Densest packings on the simple cubic lattice that avoid given separations

The infinite simple cubic lattice consists of the integer points (x, y, z), with metric R² = x² + y² + z². Each site has an occupation n = 0 or 1. Pairs fall into symmetry classes, and no two particles may form a pair of an excluded class.

class | R² | example | pairs per site
1 | 1 | (0,0,0) to (1,0,0) | 3
2 | 2 | (0,0,0) to (1,1,0) | 6
3 | 3 | (0,0,0) to (1,1,1) | 4
4 | 4 | (0,0,0) to (2,0,0) | 3
5 | 5 | (0,0,0) to (2,1,0) | 12
6 | 6 | (0,0,0) to (2,1,1) | 12
7 | 8 | (0,0,0) to (2,2,0) | 6
8 | 9 | (0,0,0) to (2,2,1) | 12

Bound the greatest density θ of this hard-core gas, over all configurations, when the excluded classes are {1, 2, 3, 4, 5}, {1, 2, 3, 4, 5, 6}, {1, 2, 3, 4, 5, 6, 7} or {1, 2, 3, 4, 5, 6, 7, 8}.

An inequality that holds in every state of a small cluster can be averaged over all the cluster's symmetry images. That makes it a linear constraint on θ = ⟨n⟩ in any configuration, periodic or not. Below, a, b, c, … are the values on a cluster's sites, in order, and brackets give the classes of their pairs.

Excluding {1, 2, 3, 4, 5}.
On the pair a (0,0,0), b (1,0,0) [excluded], ⟨(1−a)(1−b)⟩ = 1 − 2θ ≥ 0. Hence θ ≤ 1/2.
On the right triangle a (0,0,0), b (1,0,0), c (0,1,0) [all pairs excluded], only one particle fits, so 1 − 3θ ≥ 0. Hence θ ≤ 1/3.
On a (0,0,−1), b (1,0,−1), c (0,1,−1), d (0,−1,0), e (1,−1,0), f (−1,0,0), g (0,0,0), k (1,0,0), l (2,0,0), m (−1,1,0), o (0,1,0), p (1,1,0), r (0,2,0), s (0,0,1), t (1,0,1), u (0,1,1), add these lines, whose means follow the arrows:
  −(b + c + t + u) − 2(a + d + e + f + g + k + m + o + p + s) → −24θ
  bm + ce + eu + mt − (br + cl + lu + rt) → 0, in a further class 6, with R² = 6
  2em − 2lr → 0, in a further class 7, with R² = 8
Over 33 allowed states the least sum is −2, so 1 − 12θ ≥ 0. Hence θ ≤ 1/12.
With particles only where 3x + 5y − z ≡ 0 mod 12 (12-site cell, space group C2/m), θ = 1/12 is attained.

Excluding {1, 2, 3, 4, 5, 6}.
On a (0,0,−1), b (1,0,−1), c (0,1,−1), d (1,1,−1), e (0,−1,0), f (1,−1,0), g (−1,0,0), k (0,0,0), l (1,0,0), m (2,0,0), o (−1,1,0), p (0,1,0), r (1,1,0), s (2,1,0), t (0,2,0), u (1,2,0), v (0,0,1), w (1,0,1), β (0,1,1), γ (1,1,1), add:
  −(e + f + g + m + o + s + t + u) − 2(a + b + c + d + k + l + p + r + v + w + β + γ) → −32θ
Over 33 allowed states the least sum is −2, so 1 − 16θ ≥ 0. Hence θ ≤ 1/16.
With particles only at (0,0,0), with periods (2,2,0), (2,0,2), (0,2,2) (16-site cell, space group Fm-3m), θ = 1/16 is attained.

Excluding {1, 2, 3, 4, 5, 6, 7}.
On a (0,−1,−1), b (−1,0,−1), c (0,0,−1), d (1,0,−1), e (0,1,−1), f (−1,−1,0), g (0,−1,0), k (1,−1,0), l (−1,0,0), m (0,0,0), o (1,0,0), p (−1,1,0), r (0,1,0), s (1,1,0), t (0,−1,1), u (−1,0,1), v (0,0,1), w (1,0,1), β (0,1,1) [all pairs excluded], only one particle fits, so 1 − 19θ ≥ 0. Hence θ ≤ 1/19.
With particles only where 6x + 5y − 2z ≡ 0 mod 20 (20-site cell, space group I4/m), θ = 1/20, which is 1/380 short.

Excluding {1, 2, 3, 4, 5, 6, 7, 8}.
On a (0,0,0), b (1,0,0), c (2,0,0), d (0,1,0), e (1,1,0), f (2,1,0), g (0,2,0), k (1,2,0), l (2,2,0), m (0,0,1), o (1,0,1), p (2,0,1), r (0,1,1), s (1,1,1), t (2,1,1), u (0,2,1), v (1,2,1), w (2,2,1), β (1,0,2), γ (0,1,2), ζ (1,1,2), η (2,1,2), κ (1,2,2), add:
  −(a + b + c + d + e + f + g + k + l + m + o + p + r + s + t + u + v + w + β + γ + ζ + η + κ) → −23θ
Over 24 allowed states the least sum is −1, so 1 − 23θ ≥ 0. Hence θ ≤ 1/23.
With particles only at (0,0,0), with periods (3,−1,0), (1,0,3), (0,3,1) (26-site cell, space group R-3), θ = 1/26, which is 3/598 short.

excluded classes | sites in the largest cluster that the bound uses | upper bound | packing's density | gap relative to that density
{1, 2, 3, 4, 5} | 16 | 1/12 | 1/12 | 0
{1, 2, 3, 4, 5, 6} | 20 | 1/16 | 1/16 | 0
{1, 2, 3, 4, 5, 6, 7} | 19 | 1/19 | 1/20 | 5.3%
{1, 2, 3, 4, 5, 6, 7, 8} | 23 | 1/23 | 1/26 | 13%